A moment bootstrap for the spinless t–V model on the square-octagon lattice at n = 1/2

Spinless fermions move on an infinite two-dimensional lattice with sites A, B, C and D in each cell. Each cell's bonds, with the far end's cell offset in brackets, are of two types:
  α (in squares): A–B, A–D, B–C, C–D, with t = 1, V = 6
  β (between squares): A–C(1,0), B–D(0,1), with t = 0.5, V = 3
Each site has three bonds.

  H = Σ_bonds [−t T_ij + V q_i q_j],

with T_ij = c†_i c_j + h.c. and q_i = n_i − ½. There are n = 1/2 fermions per site, or 2 per cell, and e is the ground-state energy per site. Which families of operators raise the lower bound on e most?

Bounds on e are rounded outwards (lower ones down, upper ones up), and a tiny safety margin can shift even round values. Gaps and percentages come from the rounded bounds.

For any operators O_a, the matrix ⟨O_a† O_b⟩ is positive semidefinite. The expectation values (moments) of a ground state averaged over the symmetries of H, particle–hole included, obey this. So the least energy of all symmetric moments that do, and that have the given density, is a lower bound, which a sum of squares certifies. Sites are named by position, so B10 is site B of cell (1,0). The equation of motion
  [c(A00), H] = −[c(B00) + c(D00)] − 0.5 c(C10) + 6 [q(B00) + q(D00)] c(A00) + 3 q(C10) c(A00)
suggests which O to try.

Positive density matrices on single bonds, kept throughout, give e ≥ −3.12501. At that optimum the amplitudes g = ⟨c†_i c_j⟩ around a site have Σg² = 3 × 0.500² ≈ 0.750, above Pauli's limit ⟨n⟩(1 − ⟨n⟩) = 0.500 × 0.500 ≈ 0.250. Operators are taken from windows: those of radius 0 to 4, counted in bonds, around the sites A00 B00 C00 D00 D01 hold 5, 10, 19, 31 and 44 sites. Taking as O every c_i and c†_i in the largest window gives −2.48128. With windows of radius 0, 1, 2, 3 and 4 this bound is −2.55178, −2.50880, −2.48874, −2.48278 and −2.48128.

Upper bounds come from trial states. Uncorrelated sites, filled at random, have energy 0. A Hartree–Fock state in a doubled cell (densities that differ by up to 0.95 on equivalent sites) gives e ≤ −1.99167. Separate strips holding 11/12 of the bonds, in matrix-product states of bond dimension 20, give e ≤ −1.90516. A gap is the distance from a lower bound to −1.99167, relative to the energy 1.99167 gained over the uncorrelated sites.

Each round now tries every remaining family and keeps the best. One-site operators fill the window of radius 4, and the others that of radius 3, which has 39 bonds. Here a pair i, j is a bond; a triple i, j, k is any three connected sites; l is two bonds from i. Adjoints are included. The 6-site ρ is the density matrix of the sites A00 B00 C00 D00 A01 D01. A ground state also has ⟨[H, O]⟩ = 0, which is tried for number-conserving O of low degree whose equation needs no new moments. Each entry is the rise of the rounded lower bound, in percent of the distance 0.48961 from −2.48128 to the upper bound, and 0 stands for anything under 0.05.
family | new moments at first | round 1 | round 2
{n_i, c†_i c_j} | 185 | 86.0 | 0.4
c_i c_j | 65 | 0 | 0
q_i c_j | 207 | 93.2 | 0.3
q_i q_j | 65 | 0 | 0
c†_i c_j c_k | 1020 | 0 | 0
q_i q_j c_k | 1039 | 95.5 | 0.5
c_i c_j c_k | 111 | 0 | 0.3
c†_i c_l | 275 | 0 | 0
c_i c_l | 141 | 0 | 0
q_i c_l | 413 | 0 | 0.2
6-site ρ | 202 | 98.6 | kept
⟨[H, O]⟩ = 0 | 0 | no equations | 0
Most of what q_i q_j c_k offered in round 1 is also supplied by 6-site ρ. Most of what q_i c_j offered in round 1 is also supplied by 6-site ρ.

In the ladder each row adds to those above it. The last columns are some uncertified means at one optimum. Sums and limits use their unrounded values.
added | moments | largest matrix | seconds for this solve alone | lower bound | gap | T_ij on α | q_i q_j on α | T_ij on β | q_i q_j on β | Σg² | Pauli's limit
bonds only | 4 | 2 | <0.1 | −3.12501 | 57% | 1.000 | −0.250 | 1.000 | −0.250 | 0.750 | 0.250
c_i | 34 | 44 | <0.1 | −2.48128 | 25% | 0.483 | −0.250 | 0.492 | −0.250 | 0.177 | 0.250
6-site ρ | 236 | 44 | 0.1 | −1.99849 | 0.34% | 0.213 | −0.235 | 0.127 | −0.228 | 0.027 | 0.250
q_i q_j c_k | 1216 | 242 | 4 | −1.99626 | 0.23% | 0.212 | −0.236 | 0.104 | −0.228 | 0.025 | 0.250

From the bound −1.99626 after round 2, leaving out 6-site ρ costs 0.01728; q_i q_j c_k costs 0.00223; c_i costs 0.00222.

The gap 0.00459 of the best bound splits among the terms of H by the difference of their uncertified means:
term | coefficient per site | mean in the bound | in the best trial state | part of the gap
T_ij on α bonds | −1 | 0.21211 | 0.20425 | 0.0079
q_i q_j on α bonds | 6 | −0.23605 | −0.23747 | −0.0085
T_ij on β bonds | −0.25 | 0.10359 | 0.07886 | 0.0062
q_i q_j on β bonds | 1.5 | −0.22796 | −0.22860 | −0.0010

Result: −1.99626 ≤ e ≤ −1.99167, a gap of 0.23%.